Weighted clusters for the spin-1/2 Heisenberg model on a six-coordinated hexagonal net, J = (1, 0.6)

Spins 1/2 sit on an infinite six-coordinated hexagonal net. Its 3D cell has three sites (A1 to A3), and A1(1,1,0) is A1 shifted by (1,1,0) cells. Each cell's nine bonds form two symmetry classes:
class 1, J₁ = 1: A1–A1(1,1,0), A2–A2(0,1,0), A3–A3(1,0,0) (making chains)
class 2, J₂ = 0.6: A1–A2, A1–A2(1,0,0), A1–A3(0,0,−1), A1–A3(0,−1,−1), A2–A3, A2–A3(−1,−1,0) (making a connected net)
H = Σ J Sᵢ·Sⱼ counts each bond once, with ħ = 1. Bound the ground-state energy per site, e.

Bounds are rounded outwards (lower ones down, upper ones up), and a tiny safety margin can shift even round values. Unless stated otherwise, gaps and percentages come from the printed numbers.

Let c₁, c₂ be the means of ⟨S·S⟩ over each class. Then e = c₁ + 1.2 c₂. Adding angular momenta shows 2c₁ + 2c₂ ≥ −3/2 on a four-arm star (A1, A2, A2(1,0,0), A1(1,1,0), A1(−1,−1,0)) and 2c₁ + 4c₂ ≥ −2 on a six-arm star (A1, A2, A2(1,0,0), A3(0,0,−1), A1(1,1,0), A1(−1,−1,0), A3(0,−1,−1)). Multiplying by 0.4 and 0.1 and summing gives e ≥ −0.8000.

Any state bounds e from above. These repeat a unit along the given cell vectors, perhaps with commuting or disjoint gates on top, so that interval arithmetic can evaluate them on the infinite lattice.
optimized unit | repeated by | e ≤
twelve unentangled spins | (2,0,0) (1,0,−1) (0,2,0) | −0.4 + 10⁻⁶
twelve spins with 36 commuting gates exp(−iθSᶻSᶻ), one a bond, in local axes | (2,0,0) (1,0,−1) (0,2,0) | −0.5202
one 16-site and one 8-site cluster | (2,0,0) (1,2,1) (1,2,−1) | −0.4845
one 12-site cluster joined by three 4-site gates | (2,0,0) (1,0,−1) (0,2,0) | −0.5299

For Anderson's cluster bound, spread one cell's total couplings, 3 for c₁ and 3.6 for c₂, over the matching terms in a cluster, to make an operator W. Averaged over its symmetry copies, ⟨W⟩ = 3e in the ground state, so e ≥ λ/3 for its lowest eigenvalue λ. The weights can be tuned, and other terms added with weights that cancel over equivalent places, since neither changes that average. These are six of 50 clusters tried with tuned weights, each the best trade-off of bound and simplicity in its size range, except V, picked as a weaker contrast:
I, A1 with five of its six neighbours: A1, A1(−1,−1,0), A2, A3(0,−1,−1), A2(1,0,0), A3(0,0,−1)
II, A1 with its six neighbours: A1, A1(1,1,0), A1(−1,−1,0), A2, A2(1,0,0), A3(0,0,−1), A3(0,−1,−1)
III, A1 with its six neighbours and four further sites: A1, A1(1,1,0), A1(−1,−1,0), A2, A2(1,0,0), A3(0,0,−1), A3(0,−1,−1), A1(1,0,0), A1(−1,0,0), A1(0,1,0), A1(0,−1,0)
IV, a pentagon with eight of its 18 neighbours: A1, A2, A3, A2(1,1,0), A2(1,0,0), A3(1,0,0), A1(1,1,0), A1(0,1,0), A3(0,−1,0), A2(0,1,0), A2(0,−1,0), A1(−1,0,0), A3(−1,−1,0)
V, A1 with its six neighbours and six further sites: A1, A1(1,1,0), A1(−1,−1,0), A1(2,2,0), A1(−2,−2,0), A2, A2(1,0,0), A3(0,0,−1), A3(0,−1,−1), A2(0,1,0), A2(1,−1,0), A3(−1,0,−1), A3(1,−1,−1)
VI, a class-1 bond with its ten neighbours and four further sites: A1, A1(1,1,0), A1(−1,−1,0), A1(2,2,0), A2(1,0,0), A3(0,0,−1), A2(1,1,0), A3(1,0,−1), A2, A3(0,−1,−1), A2(2,1,0), A3(1,1,−1), A3, A3(1,0,0), A2(1,0,−1), A2(1,1,−1)

The table has certified lower bounds on e, with the number of free weights in brackets. The gap is from a row's best bound to the best trial state's energy, relative to that energy's magnitude, 0.5299.
cluster | sites | bonds by class | equal weights | tuned weights | added pair terms | added four-site terms | gap | seconds
I | 6 | 1+4 | −0.8869 | −0.8869 (1) | −0.8869 (2) | −0.8869 (5) | 67% | <0.1
II | 7 | 2+4 | −0.7478 | none free | none free | none free | 41% | <0.1
III | 11 | 4+8 | −0.8189 | −0.7292 (2) | −0.6534 (6) | −0.6523 (12) | 23% | 0.5
IV | 13 | 7+12 | −0.8235 | −0.7140 (8) | −0.6395 (28) | not run | 21% | 6
V | 13 | 8+4 | −0.8914 | −0.7424 (2) | −0.6721 (7) | not run | 27% | 1
VI | 16 | 7+16 | −0.8120 | −0.7009 (6) | −0.6370 (17) | not run | 20% | 30
On VI, tuned weights close 39% of the gap from −0.8120 and added pair terms 23%. The 11 sites of III beat the 13 of V by 0.0198.

Number the sites of VI from 1 to 16. Each row's terms share its weight evenly.
for | terms | equal weight | mean in a ground state of that W | tuned weight
c₁ | 1–2 | 3/7 | −0.274 | 1.42
c₁ | 1–3, 2–4 | 6/7 | −0.569 | 1.45
c₁ | 5–7, 6–8 | 6/7 | −0.681 | 0.13
c₁ | 13–14, 15–16 | 6/7 | −0.534 | 0
c₂ | 1–5, 1–6, 2–7, 2–8 | 0.9 | −0.100 | 1.48
c₂ | 1–9, 1–10, 2–11, 2–12 | 0.9 | −0.211 | 1.41
c₂ | 5–14, 6–16, 7–13, 8–15 | 0.9 | −0.177 | 0.38
c₂ | 9–13, 10–15, 11–14, 12–16 | 0.9 | −0.388 | 0.33
Equal weights let c₁ be −0.681 on 5–7 but −0.274 on the equivalent 1–2. Tuning gives these two terms the weights 0.065 and 1.4, and both means become −0.420 in a mixture of the tuned W's lowest states. For total Sᶻ = 0, 1, 2, 3, 4, W's lowest levels are −2.1028, −2.0889, −2.0716, −1.9796, −1.8751, and no other sector goes below the least of them. With these rounded weights, interval Cholesky factorization proves W ≥ −2.1028, so e ≥ −0.7010. The table's −0.7009 comes from a separate certificate, with the weights tuned to seven decimals.

That optimum still tells apart operators that the lattice makes equivalent. Added terms equalize the sets (a), (b) and (c) in turn, each the best of up to four tried, using five of the eleven further free weights.
set | added terms | mean just before its turn | weight
(a) | S·S on 1–13, 1–15, 2–14, 2–16 | 0.003 | −0.208
(a) | S·S on 5–8, 6–7 | −0.177 | −0.164
(a) | S·S on 5–10, 6–9, 7–12, 8–11 | 0.199 | 0.372
(b) | S·S on 5–9, 6–10, 7–11, 8–12 | 0.128 | 0.254
(b) | S·S on 5–11, 6–12, 7–9, 8–10 | −0.180 | −0.254
(c) | S·S on 1–14, 1–16, 2–13, 2–15 | −0.005 | −0.248
(c) | S·S on 5–6, 7–8 | 0.071 | 0.064
(c) | S·S on 9–10, 11–12 | 0.236 | 0.184
The eight earlier weights are now 1.484, 1.509, 0.004, 0.003, 1.802, 1.754, 0.009, 0.035. With this rounding, W ≥ −1.9327, so e ≥ −0.6443, a gain of 0.0567. With unrounded weights, the three steps bring 53%, 24% and 23% of the gain. The table's −0.6370 comes from a separate certificate, with all 17 free weights tuned to seven decimals.

The best lower bound is the table's entry for VI with added pair terms, whose certificate isn't printed. So −0.6370 ≤ e ≤ −0.5299, which is 0.1299 to 0.2370 below the unentangled state's −0.4. Diagonalizing 18 sites with periods (2,0,−1) (1,2,0) (1,0,1) gives an uncertified −0.4974, which the upper bound rules out for the infinite lattice.
uncertified mean | optimum of cluster VI | best trial state | difference × coefficient in e
c₁ | −0.4177 | −0.3838 | 0.0339
c₂ | −0.1827 | −0.1218 | 0.0731
The last column adds up to 0.1070, which differs from cluster VI's gap of 0.1071 owing to rounding.

Retuning cluster IV, without added terms, at other values of J₂ gives these bounds, beside its uncertified means:
J₂ | e ≥ | c₁ | c₂
0 | −0.5001 | −0.50 | 0.0001
0.2 | −0.5476 | −0.48 | −0.17
0.4 | −0.6236 | −0.46 | −0.21
0.8 | −0.8147 | −0.39 | −0.26
1 | −0.9239 | −0.36 | −0.28
1.4 | −1.1621 | −0.29 | −0.31
Used as a trial state at another J₂, the original ground state has energy e + (2c₂)(J₂ − 0.6), which can't be below that row's bound. Since e ≤ −0.5299, J₂ = 1.4 gives c₂ ≥ (−1.1621 + 0.5299)/1.6 ≥ −0.396 and J₂ = 0 gives c₂ ≤ (−0.5001 + 0.5299)/(−1.2) ≤ −0.024.